Testing a bound from the variance for a quadratic-plus-sextic potential on the line

(a) A particle on the line has H = −d²/dx² + V with V = 2x⁶ + x²/2 (ħ²/2m = 1). E₀ is its lowest energy among odd states. Writing ψ = xf(|x|) makes f a radial function in 3 dimensions, with ∇²f = f″ + 2f′/x and weight x². Below, x stands for |x|. The state f = (1 − x²)φ with φ = e^(−3x²/2) has mean energy η and variance σ². Let C = η − σ. Prove or refute the claim E₀ ≥ C.
(b) As in (a), with V = 2x⁶ + x².

Bounds are rounded outwards (lower ones down, upper ones up), energy variances are rounded up, and in the proof C is rounded towards E₀. Gaps and percentages come from the rounded numbers as printed.

(a) For f = (1 − x²)φ with φ = e^(−3x²/2), (H − 12)f = (−2x⁸ + 2x⁶ + 17x⁴/2 − 35x²/2 + 3)φ. Averaging over the normalized φ², ⟨xⁿ⁺²⟩/⟨xⁿ⟩ = (n + 3)/6, so ⟨x²⟩ = 1/2, ⟨x⁴⟩ = 5/12, ⟨x⁶⟩ = 35/72, ⟨x⁸⟩ = 35/48, ⟨x¹⁰⟩ = 385/288, ⟨x¹²⟩ = 5005/1728, ⟨x¹⁴⟩ = 25025/3456 and ⟨x¹⁶⟩ = 425425/20736. Then
  ‖f‖² = ⟨x⁴ − 2x² + 1⟩ = 5/12 − 1 + 1 = 5/12
  (f, (H − 12)f) = ⟨2x¹⁰ − 4x⁸ − 13x⁶/2 + 26x⁴ − 41x²/2 + 3⟩ = 385/144 − 35/12 − 455/144 + 65/6 − 41/4 + 3 = 13/72
  ‖(H − 12)f‖² = ⟨4x¹⁶ − 8x¹⁴ − 30x¹² + 104x¹⁰ − 39x⁸/4 − 571x⁶/2 + 1429x⁴/4 − 105x² + 9⟩ = 425425/5184 − 25025/432 − 25025/288 + 5005/36 − 455/64 − 19985/144 + 7145/48 − 105/2 + 9 = 46309/1296
so η = 12 + (13/72)/(5/12) = 373/30 and σ² = (46309/1296)/(5/12) − (13/30)² < 85.6. Exactly, σ² = 115519/1350, so C = 373/30 − √(115519/1350) < 3.19. Some point of the spectrum lies within σ of η, but it need not be the lowest.

For real W(x), integrating ‖f′ + Wf‖² by parts gives H = A†A + U, with A = d/dx + W and U = V + div W − W², where div W = W′ + 2W/x (it is enough to treat f that vanish near x = 0). As A†A ≥ 0, E₀ ≥ inf U, and a number lies under U if the difference can be written with no negative term. With W = ax, U = 2x⁶ + (1/2 − a²)x² + 3a, and inf U is largest near a = 1.98. For W = 2x,
  div W = 6 and W² = 4x²
  U = 2x⁶ − 7x²/2 + 6
  U − 25/6 = 2x⁶ − 7x²/2 + 11/6 = 2x²(x² − 3/4)² + 3(x² − 37/48)² + 13/256 ≥ 0
so E₀ ≥ 25/6 > 4.16. That exceeds C, so the claim is true here.

Upper bound. The mean energy of any trial state is at least E₀. The state f = e^(−ax²/2) has ⟨xⁿ⁺²⟩/⟨xⁿ⟩ = (n + 3)/(2a), and kinetic energy 3a/2. So ⟨H⟩ = 3a/2 + 105/(4a³) + 3/(4a), which has a minimum near a = 2.74, and a = 3 gives E₀ ≤ 9/2 + 35/36 + 1/4 = 103/18 < 5.73.

A more flexible state does better. Take f = (1 + 5x²/4)φ with φ = e^(−15x²/8), so that f′/φ = −75x³/16 − 5x/4. Averaging over the normalized φ², ⟨xⁿ⁺²⟩/⟨xⁿ⟩ = 2(n + 3)/15, so ⟨x²⟩ = 2/5, ⟨x⁴⟩ = 4/15, ⟨x⁶⟩ = 56/225, ⟨x⁸⟩ = 112/375 and ⟨x¹⁰⟩ = 2464/5625. Then
  norm = ⟨25x⁴/16 + 5x²/2 + 1⟩ = 5/12 + 1 + 1 = 29/12
  kinetic = ⟨5625x⁶/256 + 375x⁴/32 + 25x²/16⟩ = 175/32 + 25/8 + 5/8 = 295/32
  potential = ⟨25x¹⁰/8 + 5x⁸ + 89x⁶/32 + 5x⁴/4 + x²/2⟩ = 308/225 + 112/75 + 623/900 + 1/3 + 1/5 = 3679/900
and E₀ ≤ (295/32 + 3679/900)/(29/12) = 95807/17400 < 5.51.

So 4.16 ≤ E₀ ≤ 5.51, a gap of 25% of the height above the bottom of the well. Numerically (uncertified) E₀ ≈ 5.458. On the same scale the lower bound misses it by 24%, and the upper bounds 5.73 and 5.51 by 5.0% and 0.95%. C ≈ 3.183 lies below the numerical E₀ by 42% of that scale. The next level in this sector is near 18.2, against η ≈ 12.4.

(b) For f = (1 − x²)φ with φ = e^(−3x²/2), (H − 13)f = (−2x⁸ + 2x⁶ + 8x⁴ − 16x² + 2)φ. Averaging over the normalized φ², ⟨xⁿ⁺²⟩/⟨xⁿ⟩ = (n + 3)/6, so ⟨x²⟩ = 1/2, ⟨x⁴⟩ = 5/12, ⟨x⁶⟩ = 35/72, ⟨x⁸⟩ = 35/48, ⟨x¹⁰⟩ = 385/288, ⟨x¹²⟩ = 5005/1728, ⟨x¹⁴⟩ = 25025/3456 and ⟨x¹⁶⟩ = 425425/20736. Then
  ‖f‖² = ⟨x⁴ − 2x² + 1⟩ = 5/12 − 1 + 1 = 5/12
  (f, (H − 13)f) = ⟨2x¹⁰ − 4x⁸ − 6x⁶ + 24x⁴ − 18x² + 2⟩ = 385/144 − 35/12 − 35/12 + 10 − 9 + 2 = −23/144
  ‖(H − 13)f‖² = ⟨4x¹⁶ − 8x¹⁴ − 28x¹² + 96x¹⁰ − 8x⁸ − 248x⁶ + 288x⁴ − 64x² + 4⟩ = 425425/5184 − 25025/432 − 35035/432 + 385/3 − 35/6 − 1085/9 + 120 − 32 + 4 = 191713/5184
so η = 13 + (−23/144)/(5/12) = 757/60 and σ² = (191713/5184)/(5/12) − (23/60)² < 88.7. Exactly, σ² = 478489/5400, so C = 757/60 − √(478489/5400) < 3.21.

With W = ax, U = 2x⁶ + (1 − a²)x² + 3a, and inf U is largest near a = 2.05. For W = 2x,
  div W = 6 and W² = 4x²
  U = 2x⁶ − 3x² + 6
  U − 9/2 = 2x⁶ − 3x² + 3/2 = 2x²(x² − 3/4)² + 3(x² − 11/16)² + 21/256 ≥ 0
so E₀ ≥ 9/2 = 4.5. That exceeds C, so the claim is true here.

Upper bound. The state f = e^(−ax²/2) has ⟨xⁿ⁺²⟩/⟨xⁿ⟩ = (n + 3)/(2a), and kinetic energy 3a/2. So ⟨H⟩ = 3a/2 + 105/(4a³) + 3/(2a), which has a minimum near a = 2.79, and a = 3 gives E₀ ≤ 9/2 + 35/36 + 1/2 = 215/36 < 5.98.

A more flexible state does better. Take f = (1 + 4x²/3)φ with φ = e^(−2x²), so that f′/φ = −16x³/3 − 4x/3. Averaging over the normalized φ², ⟨xⁿ⁺²⟩/⟨xⁿ⟩ = (n + 3)/8, so ⟨x²⟩ = 3/8, ⟨x⁴⟩ = 15/64, ⟨x⁶⟩ = 105/512, ⟨x⁸⟩ = 945/4096 and ⟨x¹⁰⟩ = 10395/32768. Then
  norm = ⟨16x⁴/9 + 8x²/3 + 1⟩ = 5/12 + 1 + 1 = 29/12
  kinetic = ⟨256x⁶/9 + 128x⁴/9 + 16x²/9⟩ = 35/6 + 10/3 + 2/3 = 59/6
  potential = ⟨32x¹⁰/9 + 16x⁸/3 + 34x⁶/9 + 8x⁴/3 + x²⟩ = 1155/1024 + 315/256 + 595/768 + 5/8 + 3/8 = 12697/3072
and E₀ ≤ (59/6 + 12697/3072)/(29/12) = 42905/7424 < 5.78.

So 4.50 ≤ E₀ ≤ 5.78, a gap of 22% of the height above the bottom of the well. Numerically (uncertified) E₀ ≈ 5.749. On the same scale the lower bound misses it by 22%, and the upper bounds 5.98 and 5.78 by 4.0% and 0.54%. C ≈ 3.203 lies below the numerical E₀ by 44% of that scale. The next level in this sector is near 18.6, against η ≈ 12.6.